How small can Es⁴⁵⁺ be?

Es⁴⁵⁺ (xenon-like einsteinium) has 54 electrons and a fixed nucleus, with H = Σᵢ(−½∇ᵢ² − 99/rᵢ) + W (continuum, nonrelativistic, atomic units), where W sums 1/rᵢⱼ over 1431 pairs. What do bounds on energies prove about ⟨Σrᵢ⟩, ⟨Σrᵢ²⟩ and ⟨Σ1/rᵢ²⟩ in an exact ground state, of energy E?

Bounds are rounded outwards (lower ones down, upper ones up), as are the two percentages that pin ⟨Σ1/rᵢ²⟩. The gap and percentages come from the printed numbers.

The Hartree–Fock determinant [Kr] 4d¹⁰ 4f⁸ ⁷F gives E ≤ −29336. So for an observable A and any number t, a lower bound L on H + tA gives, in the ground state, t⟨A⟩ ≥ L − E ≥ L + 29336. Smearing the 54 electrons to Gaussians of width s lowers their repulsion, and their difference from a screening charge (charges q shaped like exp(−r²/a²)) has a positive Coulomb energy. Dropping that square gives Onsager's inequality W ≥ Σᵢu(rᵢ) − D, with u(r) = maxₛ[Σq erf(r/√(a² + s²))/r − 1/(√(2π)s)] and D = ΣΣqq′/√(π(a² + a′²)). That leaves independent electrons, whose lowest levels we add up. At t = 0, (q, a) = (1.5, 0.014), (5.7, 0.04), (15, 0.1), (31.5, 0.25) gives D ≤ 7237.29 (the unrounded sum of self-energies near 64.1, 324, 898, 1583 and cross terms near 228, 251, 213, 896, 800, 1980). At a few radii, with one term for each Gaussian and the smeared electron's self-energy last, adding the terms as rounded:

r | best s | u(r) | screened charge 99 − ru
0.01 | 0.011 | 86 + 152 + 168 + 142 − 36 = 512 | 93.9
0.02 | 0.013 | 65 + 142 + 166 + 142 − 31 = 484 | 89.3
0.05 | 0.022 | 29.8 + 100.2 + 153.1 + 139.8 − 18.1 = 404.8 | 78.8
0.1 | 0.035 | 15.0 + 56.6 + 122.7 + 133.8 − 11.4 = 316.7 | 67.3
0.2 | 0.061 | 7.5 + 28.5 + 73.8 + 114.7 − 6.5 = 218.0 | 55.4
0.5 | 0.17 | 3.00 + 11.40 + 29.99 + 61.78 − 2.35 = 103.82 | 47.1

Lower bounds on the filled levels of −½∇² − 99/r + u are 1s² −4404.33, 2s² −839.67, 2p⁶ −818.80, 3s² −269.22, 3p⁶ −258.59, 3d¹⁰ −238.32, 4s² −116.10, 4p⁶ −110.96, 4d¹⁰ −101.31, 4f⁸ −88.23, so E ≥ −22490.88 − 7237.29 ≥ −29729. That gap, 393 or 1.3% of the upper bound's size, gets divided by t, so t can't be small, while a large t distorts the atom.

The virial theorem puts the kinetic energy at T ≤ 29729. Hardy's inequality gives ⟨Σ1/rᵢ²⟩ ≤ 8T ≤ 237832. Filling oscillator shells, 2 × 1.5 + 6 × 2.5 + 12 × 3.5 + 20 × 4.5 + 14 × 5.5 = 227, gives ⟨Σrᵢ²⟩ ≥ 227²/2T ≥ 0.86. Filling hydrogenic ones gives ⟨Σ1/rᵢ⟩ ≤ 2√((2/2 + 8/8 + 18/18 + 26/32)T) ≤ 674, so ⟨Σrᵢ⟩ ≥ 54²/674 ≥ 4.3. Adding tA to the one-electron potential, and refitting the screening, gives, around the best t:

A | t | L | ⟨A⟩
Σ1/rᵢ² | −0.015 | −30567 | ≤ 82067
Σ1/rᵢ² | −0.03 | −31534 | ≤ 73267
Σ1/rᵢ² | −0.07 | −35181 | ≤ 83500
Σ1/rᵢ² | 0.02 | −28762 | ≥ 28700
Σ1/rᵢ² | 0.05 | −27549 | ≥ 35740
Σ1/rᵢ² | 0.1 | −25946 | ≥ 33900
Σrᵢ | 200 | −27733 | ≥ 8.0
Σrᵢ | 500 | −25020 | ≥ 8.6
Σrᵢ | 1000 | −20984 | ≥ 8.3
Σrᵢ² | 500 | −28487 | ≥ 1.69
Σrᵢ² | 1000 | −27477 | ≥ 1.85
Σrᵢ² | 2000 | −25835 | ≥ 1.75

With the term 1000r², (q, a) = (1.5, 0.014), (4.9, 0.037), (12.4, 0.089), (35.2, 0.19) gives D ≤ 8433.34 and, per electron, the lower bounds 1s² −4362.48, 2s² −799.53, 2p⁶ −778.71, 3s² −218.86, 3p⁶ −209.65, 3d¹⁰ −192.81, 4s² −20.76, 4p⁶ −18.24, 4d⁴ −15.11, 4f¹⁴ −15.11, so H + tA ≥ −19042.94 − 8433.34 ≥ −27477. Hence ⟨Σrᵢ²⟩ ≥ (−27477 + 29336)/1000 ≥ 1.85. Compared with t = 0, this filling has 6 more in 4f, with 6 fewer in 4d.

With the term 500r, (q, a) = (1.5, 0.014), (5.2, 0.038), (12.1, 0.086), (34.9, 0.19) gives D ≤ 8443.80 and, per electron, the lower bounds 1s² −4350.52, 2s² −770.31, 2p⁶ −752.63, 3s² −170.03, 3p⁶ −162.49, 3d¹⁰ −149.24, 4s² 33.11, 4p⁶ 35.55, 4d¹⁰ 38.85, 4f⁸ 40.18, so H + tA ≥ −16575.38 − 8443.80 ≥ −25020. Hence ⟨Σrᵢ⟩ ≥ (−25020 + 29336)/500 ≥ 8.6.

The term −0.03/r² lowers the effective l of s states to √(¼ − 0.06) − ½ = −0.064. Then (q, a) = (1.6, 0.013), (5.6, 0.039), (15.2, 0.098), (31.4, 0.25) gives D ≤ 7363.64 and, per electron, the lower bounds 1s² −5080.72, 2s² −909.91, 2p⁶ −836.01, 3s² −285.35, 3p⁶ −262.16, 3d¹⁰ −239.39, 4s² −120.96, 4p⁶ −111.97, 4d¹⁰ −101.57, 4f⁸ −88.24, so H + tA ≥ −24170.24 − 7363.64 ≥ −31534. Hence ⟨Σ1/rᵢ²⟩ ≤ (−31534 + 29336)/(−0.03) ≤ 73267.

For comparison, per electron in the determinant's (not canonical) orbitals:

subshell | ⟨1/r²⟩ | ⟨r⟩ | ⟨r²⟩
1s | 19418 | 0.0153 | 0.000311
2s | 2217 | 0.0637 | 0.00474
2p | 741 | 0.0536 | 0.00348
3s | 533 | 0.157 | 0.0279
3p | 179 | 0.148 | 0.0253
3d | 105 | 0.128 | 0.0190
4s | 163 | 0.318 | 0.113
4p | 54.6 | 0.315 | 0.112
4d | 31.3 | 0.305 | 0.106
4f | 20.3 | 0.279 | 0.0882
sum over all 54 | 52035 | 10.8 | 3.09

So ⟨Σ1/rᵢ²⟩, of which 1s supplies 75%, is pinned between 68% and 141% of the determinant's value. The bound on ⟨Σrᵢ⟩ reaches 80% (from T alone, 40%), and that on ⟨Σrᵢ²⟩, of which 4d supplies 34%, reaches 60% (from T alone, 28%). Neither gets an upper bound, since for t < 0 the energy is unbounded below.